Building Bazley's bound for ¹Σ⁺, ³Σ⁺ and ³Π in Li₂He₂⁸⁺ (line with spacings R, 3R/2 and R, R = 1 bohr)

Two electrons move in the continuum around fixed nuclei: Li(1), Li(2), He(1) and He(2) lie on a line in that order, with spacings R, 3R/2 and R, where R = 1. In atomic units Ĥ = h₁ + h₂ + 1/r₁₂, with h = −∇²/2 − 3/r_Li(1) − 3/r_Li(2) − 2/r_He(1) − 2/r_He(2). Energies omit the nuclear repulsion, 4/1 + 9/1 + 6/1.5 + 2·6/2.5 + 6/3.5 ≈ 23.514. The point group is C∞v, of whose rotations about the z axis only multiples of 45° are used to sort the states. In each of the sectors ¹Σ⁺ (totally symmetric), ³Σ⁺ and ³Π (transforming like x), the levels are E₀ ≤ E₁ ≤ …, with each multiplet counted once. Which configurations carry the lower bound on E₀?

Bounds are rounded outwards (lower ones down, upper ones up). Gaps and percentages come from the printed numbers.

The states of h below −2.86 are counted by the eigenvalues above 1 of its Birman–Schwinger kernel. Expanding that in 1540 Sturmians, with a bound on the rest, shows that eigenvalue number 19 is at most 0.971, so there are only 18: 8×σ + 4×π + δ. Gaussian orbitals |i⟩ approximate those, and 4×σ + 3×π more, marked °, allow for correlation. Bounds on their residuals prove h ≥ Σ eᵢ|i⟩⟨i| − 2.86(1 − P), where P projects on all 28. These are the main ones used below, with their radius about the centre of charge, their mean inverse distance from each kind of centre (which shows where they sit) and their e:

orbital | √⟨r²⟩ | ⟨1/r_Li(1)⟩ | ⟨1/r_Li(2)⟩ | ⟨1/r_He(1)⟩ | ⟨1/r_He(2)⟩ | e
1σ | 1.03 | 1.67 | 2.49 | 0.58 | 0.36 | −9.995
2σ | 1.34 | 2.39 | 1.66 | 0.60 | 0.36 | −8.099
3σ | 1.40 | 0.49 | 0.74 | 2.01 | 1.24 | −7.111
4σ | 1.77 | 0.45 | 0.72 | 1.10 | 1.68 | −5.343
1π | 1.4 | 0.86 | 1.06 | 0.58 | 0.38 | −5.199
5σ | 1.7 | 0.68 | 0.84 | 0.70 | 0.48 | −4.300
2π | 1.7 | 0.59 | 0.64 | 0.81 | 0.61 | −4.205
6σ | 1.8 | 0.92 | 0.93 | 0.77 | 0.57 | −3.717
7σ | 2.3 | 0.76 | 0.56 | 0.62 | 0.42 | −3.567
3π | 2.1 | 0.63 | 0.64 | 0.59 | 0.56 | −3.382
4π | 2.4 | 0.49 | 0.57 | 0.44 | 0.37 | −2.950
10σ° | 2.0 | 2.16 | 1.04 | 0.47 | 0.42 | −1.964
11σ° | 1.7 | 1.25 | 1.28 | 0.62 | 0.62 | −1.451
7π° | 1.9 | 0.83 | 1.22 | 0.57 | 0.37 | −1.259

Without repulsion a configuration has its bare energy, the sum of its e. A state with an electron outside P is only known to lie above −9.995 − 2.86 = −12.855, a ceiling on every bound from these orbitals. Bazley's projection restores part of the repulsion: by Cauchy–Schwarz, 1/r₁₂ is at least the operator that is (Q r₁₂ Q)⁻¹ on a set Q of configurations and 0 elsewhere, so that replacement lowers every level. A bound is set either by an eigenvalue of the matrix inside Q or by something left outside. Q starts from the lowest configuration. Each later step adds the lowest one outside if that holds the bound down, and otherwise the one that gains most at that step. The first few give a certificate: with their bare energies D on a diagonal and a rounded matrix M ≥ Q r₁₂ Q, completing squares in D + M⁻¹ − x leaves as many negative ones as there are eigenvalues below x. That is done with the exact M⁻¹ and shown rounded, without terms under 0.0005, and rounding M and x can leave it a little below the table's row for the same configurations. The conclusions use each table's last row, and not these short certificates.

¹Σ⁺ has 12·13/2 (σ⊗σ) + 7·8/2 (π⊗π) + 1·2/2 (δ⊗δ) = 107 configurations. From above, 256 correlated Gaussians give −18.4784, which leaves 1.5116 to recover from bare (1σ)².

added to Q | its bare energy | bound set by | E₀ ≥ | recovered
(1σ)² | −9.995 − 9.995 = −19.990 | Q's matrix | −18.769 | 80.8%
(2σ)² | −8.099 − 8.099 = −16.198 | Q's matrix | −18.718 | 84.1%
1σ 5σ | −9.995 − 4.300 = −14.295 | Q's matrix | −18.700 | 85.3%
1σ 10σ° | −9.995 − 1.964 = −11.959 | Q's matrix | −18.688 | 86.1%
1σ 4σ | −9.995 − 5.343 = −15.338 | Q's matrix | −18.678 | 86.8%
1σ 3σ | −9.995 − 7.111 = −17.106 | Q's matrix | −18.669 | 87.4%
2σ 3σ | −8.099 − 7.111 = −15.210 | Q's matrix | −18.662 | 87.9%
all 107 |  | Q's matrix | −18.573 | 93.7%

For the first three, with x = −18.702:

rows of M | rows of M⁻¹, to four decimals | diagonal of D + M⁻¹ − x
0.819  −0.220  −0.144 | 1.3123  0.2681  0.1099 | 0.0243
−0.220  1.079  −0.005 | 0.2681  0.9816  0.0251 | 3.4856
−0.144  −0.005  1.732 | 0.1099  0.0251  0.5866 | 4.9936

The quadratic form is about 4.994(v₃ + 0.022v₁ + 0.005v₂)² + 3.485(v₂ + 0.077v₁)² + 0.0014v₁². Outside Q nothing is below 1σ 2σ at −18.094, so E₀ ≥ −18.702, against the table's −18.700.

³Σ⁺ has 12·11/2 (σ⊗σ) + 7·6/2 (π⊗π) = 87 configurations. From above, 256 correlated Gaussians give −17.1768, which leaves 0.9172 to recover from bare 1σ 2σ.

added to Q | its bare energy | bound set by | E₀ ≥ | recovered
1σ 2σ | −9.995 − 8.099 = −18.094 | Q's matrix | −17.273 | 89.5%
2σ 6σ | −8.099 − 3.717 = −11.816 | Q's matrix | −17.265 | 90.4%
2σ 11σ° | −8.099 − 1.451 = −9.550 | Q's matrix | −17.257 | 91.3%
2σ 4σ | −8.099 − 5.343 = −13.442 | Q's matrix | −17.248 | 92.2%
2σ 3σ | −8.099 − 7.111 = −15.210 | Q's matrix | −17.238 | 93.3%
1σ 7σ | −9.995 − 3.567 = −13.562 | Q's matrix | −17.235 | 93.7%
2σ 5σ | −8.099 − 4.300 = −12.399 | Q's matrix | −17.232 | 94.0%
all 87 |  | Q's matrix | −17.202 | 97.3%

For the first three, with x = −17.258:

rows of M | rows of M⁻¹, to four decimals | diagonal of D + M⁻¹ − x
1.219  −0.158  −0.117 | 0.8388  0.0862  0.0763 | 0.0028
−0.158  1.829  −0.328 | 0.0862  0.5757  0.1201 | 6.0177
−0.117  −0.328  1.656 | 0.0763  0.1201  0.6330 | 8.3410

The quadratic form is about 8.341(v₃ + 0.009v₁ + 0.014v₂)² + 6.016(v₂ + 0.014v₁)² + 0.0009v₁². Outside Q nothing is below 1σ 3σ at −17.106, so E₀ ≥ −17.258, against the table's −17.257.

³Π has 12·7 (σ⊗π) + 7·1 (π⊗δ) = 91 configurations. From above, 256 correlated Gaussians give −14.3527, which leaves 0.8413 to recover from bare 1σ 1π.

added to Q | its bare energy | bound set by | E₀ ≥ | recovered
1σ 1π | −9.995 − 5.199 = −15.194 | Q's matrix | −14.448 | 88.7%
1σ 4π | −9.995 − 2.950 = −12.945 | Q's matrix | −14.437 | 90.0%
1σ 7π° | −9.995 − 1.259 = −11.254 | Q's matrix | −14.429 | 90.9%
1π 5σ | −5.199 − 4.300 = −9.499 | Q's matrix | −14.422 | 91.8%
2σ 2π | −8.099 − 4.205 = −12.304 | Q's matrix | −14.417 | 92.4%
1σ 3π | −9.995 − 3.382 = −13.377 | Q's matrix | −14.412 | 93.0%
2σ 3π | −8.099 − 3.382 = −11.481 | Q's matrix | −14.408 | 93.4%
all 91 |  | Q's matrix | −14.376 | 97.2%

For the first three, with x = −14.43:

rows of M | rows of M⁻¹, to four decimals | diagonal of D + M⁻¹ − x
1.341  −0.243  −0.119 | 0.7722  0.1020  0.0899 | 0.0082
−0.243  2.349  −0.579 | 0.1020  0.4787  0.1722 | 1.9637
−0.119  −0.579  1.680 | 0.0899  0.1722  0.6610 | 3.8370

The quadratic form is about 3.837(v₃ + 0.023v₁ + 0.045v₂)² + 1.956(v₂ + 0.050v₁)² + 0.0012v₁². Outside Q nothing is below 1σ 2π at −14.200, so E₀ ≥ −14.43, against the table's −14.429.

Taking out of the full Q every configuration with an orbital of one symmetry lowers the bounds by:

orbitals | ¹Σ⁺ | ³Σ⁺ | ³Π
σ | 1.417 (to bare (1σ)²) | 0.892 (to bare 1σ 2σ) | 0.818 (to bare 1σ 1π)
π | 0.032 | 0.005 | 0.818 (to bare 1σ 1π)
δ | under 0.001 | unused | 0.003

The full bounds took 13 s. In the vector that attains each (uncertified), the slack comes from the projected repulsion and from replacing h by e. Those two parts reach from the unrounded bound up to that vector's own true energy, and so need not add up to the gap to the Gaussians' upper bound. That gap is also given relative to the ionization energy (the ion's ground energy, from a separate trial function, less this level's upper bound: −9.991 + 18.478 = 8.487 for ¹Σ⁺, −9.991 + 17.176 = 7.185 for ³Σ⁺, −9.991 + 14.352 = 4.361 for ³Π).

sector | leading weights | true − projected repulsion | ⟨h₁ + h₂⟩ − bare | gap
¹Σ⁺ | (1σ)² 0.979, (2σ)² 0.0088, 1σ 2σ 0.0037 | 1.4368 − 1.3388 = 0.0980 | 0.0105 | 0.0946 (1.1%)
³Σ⁺ | 1σ 2σ 0.978, 1σ 3σ 0.018, 2σ 3σ 0.0011 | 0.8759 − 0.8608 = 0.0151 | 0.0113 | 0.0252 (0.35%)
³Π | 1σ 1π 0.975, 1σ 2π 0.015, 1σ 4π 0.0034 | 0.7975 − 0.7797 = 0.0178 | 0.0077 | 0.0233 (0.53%)